A sum of squares for a multi-spin Ising model in a transverse field on an infinite decorated chain of three sites per cell

Each site has a spin ½ with Pauli matrices X, Y, Z, and a string is a product of these. H is the sum of h over all shifts of the site numbers by multiples of 3. Enclose the ground-state energy per cell, e₀, for
  (a) h = Z₁Z₂Z₃Z₅ + Z₁Z₃Z₅Z₆ + Z₂Z₃Z₅Z₆ − 5X₁ − X₂ − 5X₃
  (b) h = −Z₁Z₂Z₃Z₅ − 3Z₁Z₃Z₅Z₆ − Z₂Z₃Z₅Z₆ − 2X₁ − X₂ − 2X₃
  (c) h = −4Z₁Z₂Z₃Z₅ − 4Z₁Z₃Z₅Z₆ − 2Z₂Z₃Z₅Z₆ − X₁ − X₂ − X₃

Bounds are rounded outwards (lower ones down, upper ones up). Unless stated otherwise, percentages come from the rounded numbers as printed.

(a) Giving each term its own lowest eigenvalue, e₀ ≥ −14. The aim is to write the energy as a constant plus squares A†A, whose means cannot be negative. H is unchanged by shifts. Average the ground state over them, and write ≃ between operators that then have equal means. In A†A, two strings with real coefficients leave a cross term only if they commute, and a relative factor i reverses that. Take
  A₁ = 5 + Z₁Z₂Z₃Z₅ + Z₁Z₃Z₅Z₆ − 5X₁
    A₁² = 52 + 10Z₁Z₂Z₃Z₅ + 10Z₁Z₃Z₅Z₆ − 50X₁ + 2Z₂Z₆
  A₂ = 5Z₁Z₂Z₃Z₅ + Z₁Z₆ − 5iZ₁Z₂Y₃Z₅
    A₂†A₂ = 51 + 10Z₂Z₃Z₅Z₆ − 50X₃
  A₃ = 4 − 4X₂ − Z₂Z₆
    A₃² = 33 − 32X₂ − 8Z₂Z₆
Let W = 4A₁² + 4A₂†A₂ + A₃², and compare it with the energy term by term:
operator | coefficient in W | in 40h
Z₁Z₂Z₃Z₅ | 4·10 = 40 | 40
Z₁Z₃Z₅Z₆ | 4·10 = 40 | 40
Z₂Z₃Z₅Z₆ | 4·10 = 40 | 40
X₁ | 4·(−50) = −200 | −200
X₂ | −32 | −40
X₃ | 4·(−50) = −200 | −200
Z₂Z₆ | 4·2 − 8 = 0 | 0
1 | 4·52 + 4·51 + 33 = 445 | 0
So 40h ≃ W − 445 − 8X₂. As ⟨W⟩ ≥ 0 and no string's mean exceeds 1 in size, e₀ ≥ (−445 − 8)/40 = −11.325.

For an upper bound, take the state with X₁ = X₂ = X₃ = 1, repeated every three sites. Only products of the fixed strings have nonzero means, so ⟨Z₁Z₂Z₃Z₅⟩ = ⟨Z₁Z₃Z₅Z₆⟩ = ⟨Z₂Z₃Z₅Z₆⟩ = 0. This gives ⟨h⟩ = −5 − 1 − 5 = −11.

Hence −11.325 ≤ e₀ ≤ −11, a gap of 3.0% of the trial energy's depth below the spectrum's mean (at 0). A ring of 12 sites gives −11.116 (uncertified). Of the unrounded lower bound's slack in that ring, in shares rounded to add up, the squares in turn hold 39%, 42%, 17%, and the leftover terms 2%.

(b) Term by term, e₀ ≥ −10. Average as before. Take
  A₁ = 5 − Z₁Z₂Z₃Z₅ − 3Z₁Z₃Z₅Z₆ − 2X₁ − 2X₃
    A₁² = 43 − 10Z₁Z₂Z₃Z₅ − 30Z₁Z₃Z₅Z₆ − 20X₁ − 20X₃ + 6Z₂Z₆ + 8X₁X₃
  A₂ = 2X₄ − 3X₆ − 2iZ₂Z₃Z₅Y₆
    A₂†A₂ = 17 − 12X₄X₆ − 12Z₂Z₃Z₅Z₆ ≃ 17 − 12X₁X₃ − 12Z₂Z₃Z₅Z₆
  A₃ = 6 − Z₂Z₃Z₅Z₆ − 5X₂ − 3Z₂Z₆
    A₃² = 71 − 12Z₂Z₃Z₅Z₆ − 60X₂ − 36Z₂Z₆ + 6Z₃Z₅
Let W = 6A₁² + 4A₂†A₂ + A₃²:
operator | in W | in 60h
Z₁Z₂Z₃Z₅ | 6·(−10) = −60 | −60
Z₁Z₃Z₅Z₆ | 6·(−30) = −180 | −180
Z₂Z₃Z₅Z₆ | 4·(−12) − 12 = −60 | −60
X₁ | 6·(−20) = −120 | −120
X₂ | −60 | −60
X₃ | 6·(−20) = −120 | −120
Z₂Z₆ | 6·6 − 36 = 0 | 0
X₁X₃ | 6·8 + 4·(−12) = 0 | 0
Z₃Z₅ | 6 | 0
1 | 6·43 + 4·17 + 71 = 397 | 0
So 60h ≃ W − 397 − 6Z₃Z₅. Thus e₀ ≥ (−397 − 6)/60 = −403/60 ≥ −6.7167.

For an upper bound, take these blocks side by side (unnormalized, with Z = 1 on ↑), repeated every six sites:
  2|↑↑⟩ + |↑↓⟩ + 7|↓↑⟩ + |↓↓⟩ on sites 1 and 3, with ⟨X₁⟩ = 6/11, ⟨X₃⟩ = 18/55, ⟨Z₃⟩ = 51/55, ⟨Z₁Z₃⟩ = −9/11
  |↑↑⟩ + 7|↑↓⟩ + |↓↑⟩ + 2|↓↓⟩ on sites 4 and 8, with ⟨X₄⟩ = 6/11, ⟨X₈⟩ = 18/55, ⟨Z₈⟩ = −51/55, ⟨Z₄Z₈⟩ = −9/11
  |↑↑⟩ + 7|↑↓⟩ + |↓↓⟩ on sites 5 and 6, with ⟨X₅⟩ = ⟨X₆⟩ = 14/51, ⟨Z₅⟩ = 49/51, ⟨Z₆⟩ = −49/51, ⟨Z₅Z₆⟩ = −47/51
A term's mean is the product of its parts' means in the blocks. The terms of h and of its shift by 3 give e₀ ≤ [−(−9/11)·(−51/55)·(49/51) − 3·(−9/11)·(−47/51) − (−51/55)·(51/55)·(−47/51) − 2·(6/11) − 18/55 − 2·(18/55) − (−9/11)·(−47/51) − 3·(−9/11)·(−49/51)·(51/55) − (−47/51)·(−51/55)·(51/55) − 2·(6/11) − 14/51 − 2·(14/51)]/2 ≤ −5.7518.

Hence −6.7167 ≤ e₀ ≤ −5.7518, a gap of 17% of the trial energy's depth below the spectrum's mean (at 0). A ring of 12 sites gives −5.983. The squares hold 31%, 31%, 32%, and the leftover terms 6%.

(c) Term by term, e₀ ≥ −13. Average as before. Take
  A₁ = 6Z₁Z₂Z₃Y₅ − 6Z₂Z₃Y₅Z₆ + Z₂Z₃Z₅Y₆
    A₁² = 73 − 72Z₁Z₆ − 12X₅X₆ ≃ 73 − 72Z₁Z₆ − 12X₂X₃
  A₂ = 6 − 4Z₁Z₂Z₃Z₅ − 2Z₂Z₃Z₅Z₆ − X₂ − X₃
    A₂² = 58 − 48Z₁Z₂Z₃Z₅ − 24Z₂Z₃Z₅Z₆ − 12X₂ − 12X₃ + 16Z₁Z₆ + 2X₂X₃
  A₃ = 4 − 4Z₁Z₃Z₅Z₆ − X₁
    A₃² = 33 − 32Z₁Z₃Z₅Z₆ − 8X₁
Let W = A₁² + 6A₂² + 9A₃²:
operator | in W | in 72h
Z₁Z₂Z₃Z₅ | 6·(−48) = −288 | −288
Z₁Z₃Z₅Z₆ | 9·(−32) = −288 | −288
Z₂Z₃Z₅Z₆ | 6·(−24) = −144 | −144
X₁ | 9·(−8) = −72 | −72
X₂ | 6·(−12) = −72 | −72
X₃ | 6·(−12) = −72 | −72
Z₁Z₆ | −72 + 6·16 = 24 | 0
X₂X₃ | −12 + 6·2 = 0 | 0
1 | 73 + 6·58 + 9·33 = 718 | 0
So 72h ≃ W − 718 − 24Z₁Z₆. Thus e₀ ≥ (−718 − 24)/72 = −371/36 ≥ −10.3056.

For an upper bound, take the state, repeated every three sites:
  |↑↑↑⟩ on sites 1, 3 and 5, with ⟨X₁⟩ = ⟨X₃⟩ = ⟨X₅⟩ = 0, ⟨Z₃⟩ = ⟨Z₅⟩ = ⟨Z₃Z₅⟩ = ⟨Z₁Z₃Z₅⟩ = 1
This gives ⟨h⟩ = −4 − 4 − 2 = −10.

Hence −10.3056 ≤ e₀ ≤ −10, a gap of 3.1% of the trial energy's depth below the spectrum's mean (at 0). A ring of 12 sites gives −10.126. The squares hold 12%, 55%, 31%, and the leftover terms 2%.